Thermal correlation of the spin-½ XY antiferromagnet on the square lattice at T = 8

The infinite square lattice has a site at each integer (x,y). Bonds join sites that differ by (1,0) or (0,1). Each site has Pauli matrices X, Y, Z, and H is the sum of XᵢXⱼ + YᵢYⱼ over bonds. Bound ⟨X₁X₂⟩, where spin 1 is on the site at (0,0) and spin 2 is on the site at (1,0), in any equilibrium state at temperature T = 8 that has all of H's symmetries.

Bounds are rounded outwards (lower ones down, upper ones up), unless marked "about". Gaps come from the printed numbers.

In equilibrium no local operator a can lower the free energy, which gives the energy–entropy balance ⟨a†[H,a]⟩/T ≥ ⟨a†a⟩ ln(⟨a†a⟩/⟨aa†⟩). The right side is convex, and so at least its tangent (1 + t)⟨a†a⟩ − c⟨aa†⟩ whenever c ≥ eᵗ.

Number the nearby sites 3 = (−1,0), 4 = (0,1), 5 = (0,−1), 6 = (2,0), 7 = (1,1), 8 = (1,−1). Then [H, X₁] = −2iZ₁Y₂ − 2iZ₁Y₃ − 2iZ₁Y₄ − 2iZ₁Y₅ and [H, Z₁] = −2iY₁X₂ − 2iY₁X₃ + 2iX₁Y₂ + 2iX₁Y₃ − 2iY₁X₄ − 2iY₁X₅ + 2iX₁Y₄ + 2iX₁Y₅, and so on. Symmetry, with complex conjugation, reduces the averages needed below to m₁ = ⟨X₁X₂⟩, m₂ = ⟨Z₁Z₂⟩, m₃ = ⟨X₂X₃⟩ and m₄ = ⟨X₂X₄⟩. Each inequality is scaled to whole numbers.

For a lower bound:
a = X₁X₂ + Y₁Y₂ − Z₁Z₂ has ⟨a†a⟩ = 3 + 4m₁ − 2m₂, ⟨aa†⟩ = 3 + 4m₁ − 2m₂ and ⟨a†[H,a]⟩ = −48m₁ − 16m₃ − 32m₄, and with t = 0, c = 1 gives −3m₁ − m₃ − 2m₄ ≥ 0.
a = X₂ + X₁ + iY₁Z₂ + iZ₁Y₂ has ⟨a†a⟩ = 4 + 8m₁ − 4m₂, ⟨aa†⟩ = 4 + 4m₂ and ⟨a†[H,a]⟩ = −8 − 64m₁ + 8m₂ − 16m₃ − 32m₄, and with t = −1/4, c = 11/14 gives −3 − 49m₁ + 25m₂ − 7m₃ − 14m₄ ≥ 0.
a = Z₂ − iX₁Y₂ + iY₁X₂ − Z₁ has ⟨a†a⟩ = 4 − 8m₁ − 4m₂, ⟨aa†⟩ = 4 + 8m₁ − 4m₂ and ⟨a†[H,a]⟩ = 16 − 80m₁ − 16m₂ + 16m₃ + 32m₄, and with t = 1, c = 11/4 gives 5 + 28m₁ − 5m₂ + 2m₃ + 4m₄ ≥ 0.
Added with weights 3, 1, 5, these make 22 + 82m₁ ≥ 0. So m₁ ≥ −11/41, about −0.268.

For an upper bound:
a = X₁X₂ + Y₁Y₂ + Z₁Z₂ has ⟨a†a⟩ = 3 − 4m₁ − 2m₂, ⟨aa†⟩ = 3 − 4m₁ − 2m₂ and ⟨a†[H,a]⟩ = −48m₁ + 16m₃ + 32m₄, and with t = 0, c = 1 gives −3m₁ + m₃ + 2m₄ ≥ 0.
a = X₂ − X₁ + iY₁Z₂ − iZ₁Y₂ has ⟨a†a⟩ = 4 + 4m₂, ⟨aa†⟩ = 4 − 8m₁ − 4m₂ and ⟨a†[H,a]⟩ = −8 − 48m₁ − 8m₂, and with t = −1/8, c = 23/26 gives −25 − 340m₁ − 209m₂ ≥ 0.
a = Z₂ + iX₁Y₂ − iY₁X₂ − Z₁ has ⟨a†a⟩ = 4 + 8m₁ − 4m₂, ⟨aa†⟩ = 4 − 8m₁ − 4m₂ and ⟨a†[H,a]⟩ = −16 − 80m₁ + 16m₂ − 16m₃ − 32m₄, and with t = −1/4, c = 11/14 gives −13 − 156m₁ + 13m₂ − 14m₃ − 28m₄ ≥ 0.
Added with weights 193, 1, 14, these make −207 − 3103m₁ − 27m₂ − 3m₃ − 6m₄ ≥ 0. As no m exceeds 1 in size, m₁ ≤ −171/3103, about −0.055.

Imposing this for every a on k connected sites, at 12 equally spaced t up to ±0.6875, with stationarity and positive density matrices on k + 1 sites, is a semidefinite program. Gaps are relative to the size of a 14-site cluster's uncertified −0.12.
k | shapes of k sites | unknown averages | m₁ ≥ | m₁ ≤ | gap | time
1 | 1 | 2 | −1.000 | 0.001 | 834% | 0.06 s
2 | 1 | 6 | −0.275 | −0.067 | 173% | 0.09 s
3 | 2 | 53 | −0.218 | −0.081 | 114% | 0.9 s
The short lower bound above beats the row k = 2, whose grid lacks its t = −1/4, 0 and 1.

At k = 3, the range is [−0.641, 0.641] without the balance inequalities, [−0.625, −0.081] with only the negative t, [−0.219, −0.071] with only the positive t, and [−0.236, −0.080] with four t up to ±0.5625. Leaving out stationarity changes neither end by as much as 0.001. At other temperatures, with the t spaced to suit, it is [−0.035, −0.028] at T = 32, [−0.080, −0.050] at T = 16, [−0.629, −0.112] at T = 4 and [−0.640, −0.137] at T = 2.